The double occupancy of C4 in triplet CH₂CHCHC(CH₂)CH₂ from density matrices under an energy cap

C₆H₈ is the planar all-trans zigzag CH₂–CH–CH–C(CH₂)–CH₂, numbered 1 to 5 in that order, with C6 on C4. Its chain bonds lie in the yz plane at ±30° to +y, with the even atoms towards +z, and all its angles are 120°. It has C1–C2 = 1.37, C2–C3 = 1.42, C3–C4 = 1.46, C4–C5 = 1.41, C4–C6 = 1.42 and C–H = 1.09 Å. Ĥ is the Coulomb Hamiltonian of 6 π electrons (38 more are frozen) in 6 orbitals: π₁² π₂² π₃¹ π₄¹ of Hartree–Fock (ROHF) in cc-pVDZ, and the 2 virtual π combinations closest to the STO-3G space. Its rounded integrals define a finite-basis problem, not the continuum one. Energies are in mEh, with totals counted from E(ROHF) = −231.766 Eh. The spin-averaged Fock levels are π₁ −459 (32% on C4), π₂ −372 (34% on C1), π₃ −104 (62% on C6), π₄ −99 (56% on C3), π₅ 288 and π₆ 409 (34% on C4). Percentages are uncertified weights of orbitals on atoms and, below, of vectors in excitations i → a of the ROHF determinant (only the largest are listed).

ψ is the lowest of 189 ³A′ states (in Cs), and A is the double occupancy of C4, n↑n↓ in its atomic π orbital. Operators are projected on these states. Atomic orbitals are the valence STO-3G functions, projected on the active orbitals and Löwdin-orthogonalized. Enclose ⟨A⟩ in ψ by semidefinite programs over the 372 elements of the spin-averaged one- and two-electron density matrices, given the electron number N, the spin S and an upper bound U on the energy. Only the mean of S² is imposed, which is weaker than working in the state of largest S_z. Bounds are rounded outwards. Widths are taken from the printed bounds; other table entries, intermediate steps and diagnostics use unrounded values.

On the ³A′ states, verified factorizations give A₋ = 0 ≤ A ≤ A₊ = 1. Every state has ⟨O†O⟩ ≥ 0 for O ~ aa (D), a†a† (Q) and a†a (G), and ⟨O†O + OO†⟩ ≥ 0 for aaa (T1) and a†aa (T2). For O ~ a†a that keep its spin and spatial symmetry, the eigenstate ψ also obeys 15 Brillouin equations ⟨[Ĥ, O]⟩ = 0 (B) and, being the lowest, stability, ⟨[O†, [Ĥ, O]]⟩ ≥ 0 (St). So ⟨A⟩ lies between the extremes of A over all density matrices that pass these tests and have ⟨Ĥ⟩ ≤ U; no gap is needed. With U = −66.22, from full CI, verified dual solutions give these intervals, whose widths are in units of 0.0599, the distance from ROHF's 0.2349 to the uncertified true 0.1750:
conditions | largest block | seconds | energy ≥ | ⟨A⟩ | width
D and occupations ≤ 2 | 21 | 0.49 | −1130 | [A₋, 2.44] | 41
DQ | 21 | 0.62 | −395 | [A₋, 0.70] | 12
DQG | 36 | 1.9 | −75.9 | [0.08, 0.27] | 3.2
DQG + B | 36 | 1.9 | −75.9 | [0.11, 0.22] | 1.8
DQG + T1 + T2 | 216 | 27 | −67.6 | [0.142, 0.208] | 1.1
DQG + T1 + T2 + B | 216 | 25 | −67.6 | [0.156, 0.191] | 0.58

B removes 42% of the DQG width. It cannot raise the energy bound, since the relaxed set is closed under orbital rotations. T1 and T2 take the distance from that bound to U from 9.68 to 1.38, for which a square-root law predicts a width of 0.19×√(1.38/9.68) ≈ 0.072; it is 0.066. Keeping occupations between 0 and 2, DQG + B gives [0.09, 0.24] without D, [0.09, 0.23] without Q and [A₋, 0.68] without G.

On states of this N and S, with the squares O†O sorted by O's spin, the DQG certificates read, with rounded multipliers, A − 0.08 ⪰ 0.00362(U − Ĥ) + squares, whose mean in ψ includes 44% from singlet D, 27% from triplet G and 21% from singlet G; and 0.27 − A ⪰ 0.00554(U − Ĥ) + squares, whose mean in ψ includes 39% from singlet G, 22% from triplet G and 21% from singlet D. DQG's extreme one-electron density matrices (uncertified) differ most in:
element | at the minimum | in ψ | at the maximum
π₁–π₆ | −0.064 | 0.005 | 0.085
π₁–π₅ | 0.068 | 0.004 | −0.066
π₂–π₆ | −0.042 | 0.006 | 0.068
π₂–π₅ | −0.041 | 0.004 | 0.057
The minimum has |⟨[Ĥ, O]⟩| = 120 for the rotation of π₁ into π₆, and a violated doublet T2 condition, led by a†(π₃) a(π₂) a(π₅). The maximum has |⟨[Ĥ, O]⟩| = 130 for the rotation of π₁ into π₆, and a violated doublet T2 condition, led by a†(π₃) a(π₂) a(π₅).

Looser caps give these intervals, beside the extremes over genuine states under the same cap:
cap U | all ³A′ states (uncertified) | DQG | DQG + B | DQG + B + St
none | – | [A₋, A₊] | [A₋, 1.00] | [A₋, 0.70]
0 (ROHF) | [0.01, 0.45] | [0.00, 0.48] | [0.03, 0.35] | [0.03, 0.34]
−63.5 (CISD) | [0.131, 0.224] | [0.07, 0.28] | [0.11, 0.23] | [0.11, 0.23]
−66.22 (full CI) | [0.1724, 0.1776] | [0.08, 0.27] | [0.11, 0.22] | [0.11, 0.22]

Under the ROHF cap, DQG + B gives a narrower interval than perfect knowledge of which density matrices belong to states would. With no cap, B and St leave 70% of DQG's interval, and B alone 100%. The ROHF value, 0.2349, is first excluded by DQG + B, and DQG + T1 + T2 + B proves that correlation in this space lowers ⟨A⟩ by 0.043 to 0.079.